Three lower bounds compared for a quartic-plus-sextic potential on the half-line

(a) A particle on the half-line x > 0, with ψ(0) = 0, has H = −d²/dx² + V with V = 2x⁶ − x⁴ (ħ²/2m = 1). E₀ is its lowest energy. Bound E₀ by a solvable potential, by a factorization and by Temple's inequality.
(b) As in (a), with V = 2x⁶ − 4x⁴.

Bounds are rounded outwards (lower ones down, upper ones up), and energy variances are rounded up. Gaps, percentages and ratios of misses come from the rounded numbers as printed.

(a) Writing ψ = xf(x) makes f a radial function in 3 dimensions, with ∇²f = f″ + 2f′/x and weight x².

The harmonic potential V₀ = 4x² has levels eₙ = 2(4n + 3). Since
  V − V₀ + 3 = 2x⁶ − x⁴ − 4x² + 3 = (x² − 1)²(2x² + 3) ≥ 0
min–max gives E₀ ≥ 6 − 3 = 3.

For real W(x), integrating ‖f′ + Wf‖² by parts gives H = A†A + U, with A = d/dx + W and U = V + div W − W², where div W = W′ + 2W/x (it is enough to treat f that vanish near x = 0). As A†A ≥ 0, E₀ ≥ inf U, and a number lies under U if the difference can be written with no negative term. With W = bx³ + ax, U = (2 − b²)x⁶ − (2ab + 1)x⁴ + (5b − a²)x² + 3a, and inf U is largest near a = 1.43 and b = 0.756. For W = 3x³/4 + 17x/12,
  div W = 15x²/4 + 17/4 and W² = 9x⁶/16 + 17x⁴/8 + 289x²/144
  U = 23x⁶/16 − 25x⁴/8 + 251x²/144 + 17/4
  U − 17/4 = 23x⁶/16 − 25x⁴/8 + 251x²/144 = (23/16)x²(x² − 25/23)² + 37x²/828 ≥ 0
so E₀ ≥ 17/4 = 4.25.

Let E₁ be the next level. The harmonic potential V₀ = 9x² has levels eₙ = 3(4n + 3). Since
  V − V₀ + 73/8 = 2x⁶ − x⁴ − 9x² + 73/8 = 2x²(x² − 3/2)² + 5(x² − 27/20)² + 1/80 ≥ 0
min–max gives E₁ ≥ 21 − 73/8 = 95/8. If E₁ ≥ ρ, then (H − E₀)(H − ρ) ≥ 0, so a state of mean energy η < ρ and variance σ² gives Temple's bounds η − σ²/(ρ − η) ≤ E₀ ≤ η.

For f = φ = e^(−3x²/2), (H − 9)f = (2x⁶ − x⁴ − 9x²)φ. Averaging over the normalized φ², ⟨xⁿ⁺²⟩/⟨xⁿ⟩ = (n + 3)/6, so ⟨x²⟩ = 1/2, ⟨x⁴⟩ = 5/12, ⟨x⁶⟩ = 35/72, ⟨x⁸⟩ = 35/48, ⟨x¹⁰⟩ = 385/288 and ⟨x¹²⟩ = 5005/1728. Then
  (f, (H − 9)f) = ⟨2x⁶ − x⁴ − 9x²⟩ = 35/36 − 5/12 − 9/2 = −71/18
  ‖(H − 9)f‖² = ⟨4x¹² − 4x¹⁰ − 35x⁸ + 18x⁶ + 81x⁴⟩ = 5005/432 − 385/72 − 1225/48 + 35/4 + 135/4 = 5015/216
so η = 9 − 71/18 = 91/18 and σ² = 5015/216 − (71/18)² = 4963/648. Thus E₀ ≥ 91/18 − (4963/648)/(95/8 − 91/18) = 11585/2946 > 3.93.

So 4.25 ≤ E₀ ≤ 5.06, a gap of 18% of the zero-point energy (4.60). Numerically (uncertified) E₀ ≈ 4.564. On the same scale the lower bounds 3.00, 4.25 and 3.93 miss it by 34%, 6.8% and 14%, and the upper by 11%. Here the factorization comes 0.634/0.314 ≈ 2.0 times closer than Temple's inequality.

(b) The harmonic potential V₀ = x² has levels eₙ = 4n + 3. Since
  V − V₀ + 19/5 = 2x⁶ − 4x⁴ − x² + 19/5 = 2x²(x² − 3/2)² + 2(x² − 11/8)² + 3/160 ≥ 0
min–max gives E₀ ≥ 3 − 19/5 = −4/5.

With W = bx³ + a, U = (2 − b²)x⁶ − 4x⁴ − 2abx³ + 5bx² − a² + 2a/x, and inf U is largest near a = 0.173 and b = 0.920. For W = 9x³/10 + 7/40,
  div W = 9x²/2 + 7/(20x) and W² = 81x⁶/100 + 63x³/200 + 49/1600
  U = 119x⁶/100 − 4x⁴ − 63x³/200 + 9x²/2 − 49/1600 + 7/(20x)
  x(U − 11/8) = 119x⁷/100 − 4x⁵ − 63x⁴/200 + 9x³/2 − 2249x/1600 + 7/20 = (x − 5/4)²[(x − 2/5)²(119x³/100 + 3807x²/1280 + 1447x/400 + 7/5) + 30489x⁴/32000 + 187x³/1250] + 19243x³/640000 + 1769x²/128000 ≥ 0
so E₀ ≥ 11/8 > 1.37.

The harmonic potential V₀ = 4x² has levels eₙ = 2(4n + 3). Since
  V − V₀ + 69/8 = 2x⁶ − 4x⁴ − 4x² + 69/8 = 2x²(x² − 7/4)² + 3(x² − 27/16)² + 21/256 ≥ 0
min–max gives E₁ ≥ 14 − 69/8 = 43/8.

For f = (1 + x²)φ with φ = e^(−3x²/2), (H − 2)f = (2x⁸ − 2x⁶ − 13x⁴ + 10x² + 1)φ. Averaging over the normalized φ², ⟨xⁿ⁺²⟩/⟨xⁿ⟩ = (n + 3)/6, so ⟨x²⟩ = 1/2, ⟨x⁴⟩ = 5/12, ⟨x⁶⟩ = 35/72, ⟨x⁸⟩ = 35/48, ⟨x¹⁰⟩ = 385/288, ⟨x¹²⟩ = 5005/1728, ⟨x¹⁴⟩ = 25025/3456 and ⟨x¹⁶⟩ = 425425/20736. Then
  ‖f‖² = ⟨x⁴ + 2x² + 1⟩ = 5/12 + 1 + 1 = 29/12
  (f, (H − 2)f) = ⟨2x¹⁰ − 15x⁶ − 3x⁴ + 11x² + 1⟩ = 385/144 − 175/24 − 5/4 + 11/2 + 1 = 91/144
  ‖(H − 2)f‖² = ⟨4x¹⁶ − 8x¹⁴ − 48x¹² + 92x¹⁰ + 133x⁸ − 264x⁶ + 74x⁴ + 20x² + 1⟩ = 425425/5184 − 25025/432 − 5005/36 + 8855/72 + 4655/48 − 385/3 + 185/6 + 10 + 1 = 96289/5184
so η = 2 + (91/144)/(29/12) = 787/348 and σ² = (96289/5184)/(29/12) − (91/348)² < 7.62. Thus E₀ ≥ 787/348 − 7.62/(43/8 − 787/348) > −0.19.

So 1.37 ≤ E₀ ≤ 2.27, a gap of 22% of the zero-point energy (4.18). Numerically (uncertified) E₀ ≈ 1.810. On the same scale the lower bounds −0.80, 1.37 and −0.19 miss it by 62%, 11% and 48%, and the upper by 11%. Here the factorization comes 2/0.44 ≈ 4.5 times closer than Temple's inequality.